4-state Potts model on the diamond lattice, with J₁, J₃ and J₄

The infinite diamond lattice has sites (0,0,0), (1,1,1), repeated with periods (2,2,0), (2,0,2) and (0,2,2), with metric R² = x² + y² + z². Each site has one of 4 colours s, and H = Σ J δ(sᵢ, sⱼ), counting each pair once, with couplings labelled by symmetry class.

class | R² | example | pairs per site
1 | 3 | (0,0,0) to (1,1,1) | 2
3 | 11 | (0,0,0) to (−3,1,1) | 6
4 | 16 | (0,0,0) to (4,0,0) | 3

Bound the ground-state energy per site, E₀, for (J₁, J₃, J₄) = (3, −1, −1), (2, −1, 1) and (−20, 6, −3).

With spatial averages P = ⟨δ(sᵢ, sⱼ)⟩, the energy per site is E = 2J₁P₁ + 6J₃P₃ + 3J₄P₄. An inequality that holds in every state of a small cluster can be averaged over all the cluster's symmetry images. That makes it a linear constraint on these moments in any configuration, periodic or not. Below, a, b, c, … are the values on a cluster's sites, in order, and brackets give the classes of their pairs. Each step adds a constraint that the last optimum violates, and minimizes E again. The steps were picked from a wider search, with the final certificate known.

For (3, −1, −1), E = 6P₁ − 6P₃ − 3P₄. Term by term, E ≥ −9 at the moments (P₁, P₃, P₄) = (0, 1, 1).
On the triangle a (0,0,0), b (4,0,0), c (1,1,1) [ac in class 1; bc in 3; ab in 4], weights 1, −1, 1 give ⟨Σ N²⟩ = 3 + 2P₁ − 2P₃ − 2P₄ ≥ 1, or L₁ = 1 + P₁ − P₃ − P₄ ≥ 0. Here N is the total weight of the sites of one colour, and 4 integers with a given sum have the least Σ N² when as equal as possible. It was −1 at the last optimum; now linear programming gives E ≥ −6 at (0, 1, 0).
On the tetrahedron a (0,0,0), b (2,2,0), c (3,−1,1), d (1,1,1) [ad, bd in 1; ab, cd in a further class 2, with R² = 8; ac, bc in 3], weights 1, 1, −1, 1 give ⟨Σ N²⟩ = 4 + 4P₁ − 4P₃ ≥ 1+1, or L₂ = 1 + 2P₁ − 2P₃ ≥ 0. It was −1; now E ≥ −9/2 at (0, 1/2, 1/2).
On a (2,0,−2), b (2,−2,0), c (0,0,0), d (4,0,0), e (2,2,0), f (1,1,1), g (2,0,2) [cf, ef, fg in 1; ab, ac, ad, ae, bc, bd, bg, ce, cg, de, dg, eg in 2; af, bf, df in 3; ag, be, cd in 4], weights −1, −1, 1, −1, 1, 2, 1 give ⟨Σ N²⟩ = 10 + 12P₁ − 12P₃ − 6P₄ ≥ 1+1, or L₃ = 4 + 6P₁ − 6P₃ − 3P₄ ≥ 0. It was −1/2; now E ≥ −4 at (0, 1/2, 1/3).
The certificate is E + 4 = L₃, in which no term is negative. From above, a search of periodic cells suggests colour 1 where z ≡ 0 mod 3; colour 2 for 1; otherwise colour 3 (6-site cell). Per cell 0 of 12, 12 of 36 and 12 of 18 pairs are alike, and the moments are (0, 1/3, 2/3), so E₀ = −4.
Relative to the ordering energy (a uniformly random configuration’s energy minus this one’s), −3/4 + 4 = 13/4, the gap went 154%, 62%, 15%, 0, and dropping one constraint reopens it to 15% (L₃). The simpler choice of colour 1 where x ≡ 0 mod 2; otherwise colour 2 (2-site cell) has moments (0, 0, 1), so the certificate's nonzero term is L₃ = 1, and it lies 1 above the lower bound.

For (2, −1, 1), E = 4P₁ − 6P₃ + 3P₄. With L₁ to L₃, E ≥ −4 at (1/2, 1, 0).
On the sites of L₁, weights 1, 1, −1 give ⟨Σ N²⟩ = 3 − 2P₁ − 2P₃ + 2P₄ ≥ 1, or L₄ = 1 − P₁ − P₃ + P₄ ≥ 0. It was −1/2; now E ≥ −7/2 at (1/4, 3/4, 0).
The certificate is E + 7/2 = (5/2)L₂ + L₄ + 2P₄. Take colour 1 where x + y − z ≡ 0, 5 mod 8; otherwise colour 2 (4-site cell). Per cell 2 of 8, 18 of 24 and 0 of 12 pairs are alike, which matches the optimum, so E₀ = −7/2.
Relative to the ordering energy, 1/4 + 7/2 = 15/4, the gap went 13%, 0, and dropping one constraint reopens it to 22% (L₂) or 13% (L₄). For general couplings the multipliers are (J₁ − 3J₃)/2 on L₂, −J₁ − 3J₃ on L₄ and J₁ + 3J₃ + 3J₄ on P₄. Varying J₃ alone, the proof holds for −5/3 ≤ J₃ ≤ −2/3. Above −2/3 the structure is beaten by colour 1 at (0,0,0), (1,5,1); colour 2 at (0,4,0), (1,1,1); colour 3 at (2,2,0), (1,3,3); otherwise colour 4, with periods (2,0,2), (2,4,−2), (−2,4,2) (8-site cell), with moments (0, 1/2, 0).

For (−20, 6, −3), E = −40P₁ + 36P₃ − 9P₄. With L₁ to L₄, E ≥ −49 at (1, 0, 1).
On the sites of L₁, weights −1, 1, 1 give ⟨Σ N²⟩ = 3 − 2P₁ + 2P₃ − 2P₄ ≥ 1, or L₅ = 1 − P₁ + P₃ − P₄ ≥ 0. It was −1; now E ≥ −40 at (1, 0, 0).
On the sites of L₂, weights 1, 1, 1, −1 give ⟨Σ N²⟩ = 4 − 4P₁ + 4P₃ ≥ 1+1, or L₆ = 1 − 2P₁ + 2P₃ ≥ 0. It was −1; now E ≥ −53/2 at (1, 1/2, 1/2).
On the tetrahedron a (2,2,0), b (1,1,1), c (0,0,0), d (−1,1,−1) [ab, bc, cd in 1; da in 3], one of a = b, b = c, c = d, d ≠ a must fail. Their failure rates obey 3(1 − P₁) + (P₃) ≥ 1, or L₇ = 2 − 3P₁ + P₃ ≥ 0. It was −1/2; now E ≥ −51/2 at (3/4, 1/4, 1/2).
On a (0,0,0), b (4,0,0), c (2,2,0), d (3,−1,1), e (1,1,1) [ae, bd, ce in 1; ac, bc, de in 2; ad, be, cd in 3; ab in 4], weights 2, −1, 2, 1, −2 give ⟨Σ N²⟩ = 14 − 18P₁ + 12P₃ − 4P₄ ≥ 1+1, or L₈ = 6 − 9P₁ + 6P₃ − 2P₄ ≥ 0. It was −1/4; now E ≥ −151/6 at (2/3, 1/6, 1/2).
On a (1,−1,−1), b (3,1,−1), c (2,−2,0), d (0,0,0), e (4,0,0), f (2,2,0), g (3,−1,1), k (1,1,1), l (2,0,2), with [ab] for δ(a, b), add these lines, whose means follow the arrows:
  −4([gl] + [kl]) − 11([ac] + [ad] + [be] + [bf] + [cg] + [dk] + [eg] + [fk]) → −96P₁
  11([ae] + [af] + [bc] + [bd] + [ck] + [dg] + [ek] + [fg]) + 4([al] + [bl]) → 96P₃
  −18([cf] + [de]) → −36P₄
  3([ag] + [ak] + [bg] + [bk]) − 4[gk] − 8[ab] → 0, in class 2
Over 4⁹ states the least sum is −56, so L₉ = 14 − 24P₁ + 24P₃ − 9P₄ ≥ 0. It was −5/2; now E ≥ −23 at (3/4, 1/4, 2/9).
On a cluster of 10 sites, optimized weights (not listed), checked on all 4¹⁰ states, give L₁₀ = 64 − 120P₁ + 104P₃ − 21P₄ ≥ 0. It was −14/3; now E ≥ −131/6 at (97/120, 17/40, 8/15).
The certificate is E + 131/6 = (5/12)L₉ + (1/4)L₁₀. Take colour 1 where x + y − z ≡ 0, 1 mod 8; otherwise colour 2 (4-site cell). Per cell 6 of 8, 6 of 24 and 0 of 12 pairs are alike, and the moments are (3/4, 1/4, 0), so −131/6 ≤ E₀ ≤ −21. The gap, (5/12)·2 = 5/6, comes from L₉ = 2. The search did not close it.
Relative to the ordering energy, −13/4 + 21 = 71/4, the gap went 158%, 107%, 31%, 25%, 23%, 11%, 4.7%, and dropping one constraint widens it to 8.3% (L₉) or 11% (L₁₀). The simpler choice of colour 1 everywhere has moments (1, 1, 1), so the certificate's nonzero terms are L₉ = 5 and L₁₀ = 27, and it lies (5/12)·5 + (1/4)·27 = 53/6 above the lower bound.

The searches whose results were kept took 0.8 s.